Rydberg blockade on a king's graph with vacancies (15 atoms), at detuning Δ = 6

15 atoms sit on a square grid of spacing 1 (dots are empty):
  1  2  3  .  4
  5  6  7  8  9
  . 10  . 11  .
 12 13 14 15  .
A radius of 1.6 blockades 30 pairs. No such pair may be doubly excited. In units of half the Rabi frequency, H = −Σ σˣᵢ − Δk on the allowed configurations, where k counts excited atoms and Δ = 6. Bound the lowest energy E₀.

Bounds, including those on Hψ/ψ, ⟨k⟩ and the cliques' levels, are rounded outwards (lower ones down, upper ones up) unless marked ≈. Widths come from the printed bounds.

Keeping the blockade only inside the cliques {1,5}, {2,3,6,7}, {4,8,9}, {10,12,13}, {11,14,15} enlarges the space, which can only lower the energy. Each clique is then a superatom whose drive grows as √size, with lowest level −(6 + √(36 + 4×4))/2 > −6.606, −(6 + √(36 + 4×3))/2 > −6.465 and −(6 + √(36 + 4×2))/2 > −6.317, so E₀ ≥ −6.606 − 3×6.465 − 6.317 = −32.318.

Off-diagonal elements are ≤ 0, so E₀ ≥ min Hψ/ψ for any ψ > 0 (Barta). The N(k) configurations with k excitations leave at most F(k) atoms free to be excited. Take ψ = 2.1ᵏ. Then Hψ/ψ (last column) is lowest for an excited set that leaves the most free:
k | N | such a set | its free atoms | F | −k/2.1 − 6k − 2.1F ≥
0 | 1 | {} | {1…15} | 15 | −31.5
1 | 15 | {4} | {1,2,3,5,6,7,10…15} | 12 | −31.68
2 | 75 | {4,12} | {1,2,3,5,6,7,11,14,15} | 9 | −31.86
3 | 153 | {1,3,4} | {10…15} | 6 | −32.03
4 | 123 | {1,3,4,11} | {10,12,13} | 3 | −32.21
5 | 31 | {1,3,4,10,11} | {} | 0 | −32.39
So this ψ gives E₀ ≥ −32.39. From above, ψ = 4.6ᵏ weights the rows by N×21.16ᵏ, mostly k = 4 (15.6%) and k = 5 (83.4%). The unrounded weights give ⟨k⟩ ≥ 4.824, so E₀ ≤ −(6 + 2/4.6)⟨k⟩ ≤ −31.04.

Now let ψ be any function of k. Barta gives E₀ ≥ −32.33 if every ratio r(k) = ψ(k+1)/ψ(k) has F(k)r(k) ≤ 32.33 − 6k − k/r(k−1). Rounding each down:
  r(0) = 32.33/15 → 2.155
  r(1) = (32.33 − 6 − 1/2.155)/12 → 2.155
  r(2) = (32.33 − 12 − 2/2.155)/9 → 2.155
  r(3) = (32.33 − 18 − 3/2.155)/6 → 2.156
  r(4) = (32.33 − 24 − 4/2.156)/3 → 2.158
and finally 32.33 − 30 − 5/2.158 ≈ 0.013 ≥ 0. This is a tridiagonal eigenproblem with squared off-diagonals (k+1)F(k) = 15, 24, 27, 24, 15. Rayleigh's upper bound replaces F(k) by its mean (k+1)N(k+1)/N(k), giving 15, 2²×75/15 ≈ 20.0, 3²×153/75 ≈ 18.4, 4²×123/153 ≈ 12.9, 5²×31/123 ≈ 6.30.

Or each excited atom brings its own factor:
atoms | neighbours | factor | true occupation ≈
4 | 4: {8,9} | 3.03 | 0.61
12 | 12: {10,13} | 2.15 | 0.65
15 | 15: {11,14} | 2.15 | 0.67
1 | 1: {2,5,6} | 3.03 | 0.57
9 | 9: {4,8,11} | 3.03 | 0.34
13 | 13: {10,12,14} | 2.15 | 0.25
3 | 3: {2,6,7,8} | 3.03 | 0.67
5 | 5: {1,2,6,10} | 3.03 | 0.38
14 | 14: {10,11,13,15} | 2.15 | 0.19
2 | 2: {1,3,5,6,7} | 0.24 | 0.0001
8 | 8: {3,4,7,9,11} | 0.35 | <0.0001
11 | 11: {7,8,9,14,15} | 2.15 | 0.10
6 | 6: {1,2,3,5,7,10} | 0.24 | <0.0001
7 | 7: {2,3,6,8,10,11} | 3.03 | 0.29
10 | 10: {5,6,7,12,13,14} | 2.15 | 0.05
Of the 398 configurations, none is worse than the first of these three:
  {6,8,13,15} excited, none free: −24 − 1/0.24 − 1/0.35 − 2/2.15 ≥ −31.955
  {6,8,12,15} excited, none free: −24 − 1/0.24 − 1/0.35 − 2/2.15 ≥ −31.955
  {6,8,12,14} excited, none free: −24 − 1/0.24 − 1/0.35 − 2/2.15 ≥ −31.955
So E₀ ≥ −31.955, against −32.39 with one factor.

Barta's and Rayleigh's bounds, each optimized separately, with parameters counted after symmetry and widths relative to the 1.5499 that driving provably gains below −30:
  ψ(k), from the two tridiagonal eigenvalues (5 parameters): [−32.3206, −31.0527], 82%
  a factor per excited atom (15 parameters, 0.1 s): [−31.9196, −31.5087], 27%
  × a function of k (19 parameters): [−31.8900, −31.5088], 25%
  × a factor per free atom (30 parameters, 0.3 s): [−31.6138, −31.5473], 4.3%
  × pair factors at distance 2 in the blockade graph (61 parameters, 0.7 s): [−31.5842, −31.5486], 2.3%
  eigenvector (all 398 configurations): [−31.5500, −31.5499]

With 61 parameters, the ψ found by minimizing ⟨H⟩ has min Hψ/ψ ≈ −35.26, while Barta's best ψ has ⟨H⟩ ≈ −31.5451.

Eigenvectors also give E₀ ≥ −30.361 at Δ = 5.75 and −32.7432 at 6.25. By concavity in Δ, the ground state's ⟨k⟩ lies between 4(31.5499 − 30.361) = 4.7556 and 4(32.7432 − 31.5499) = 4.7732. So a measurement finds one of the 31 maximum independent sets with probability ≥ ⟨k⟩ − 4 ≥ 0.7556 (numerically 0.79).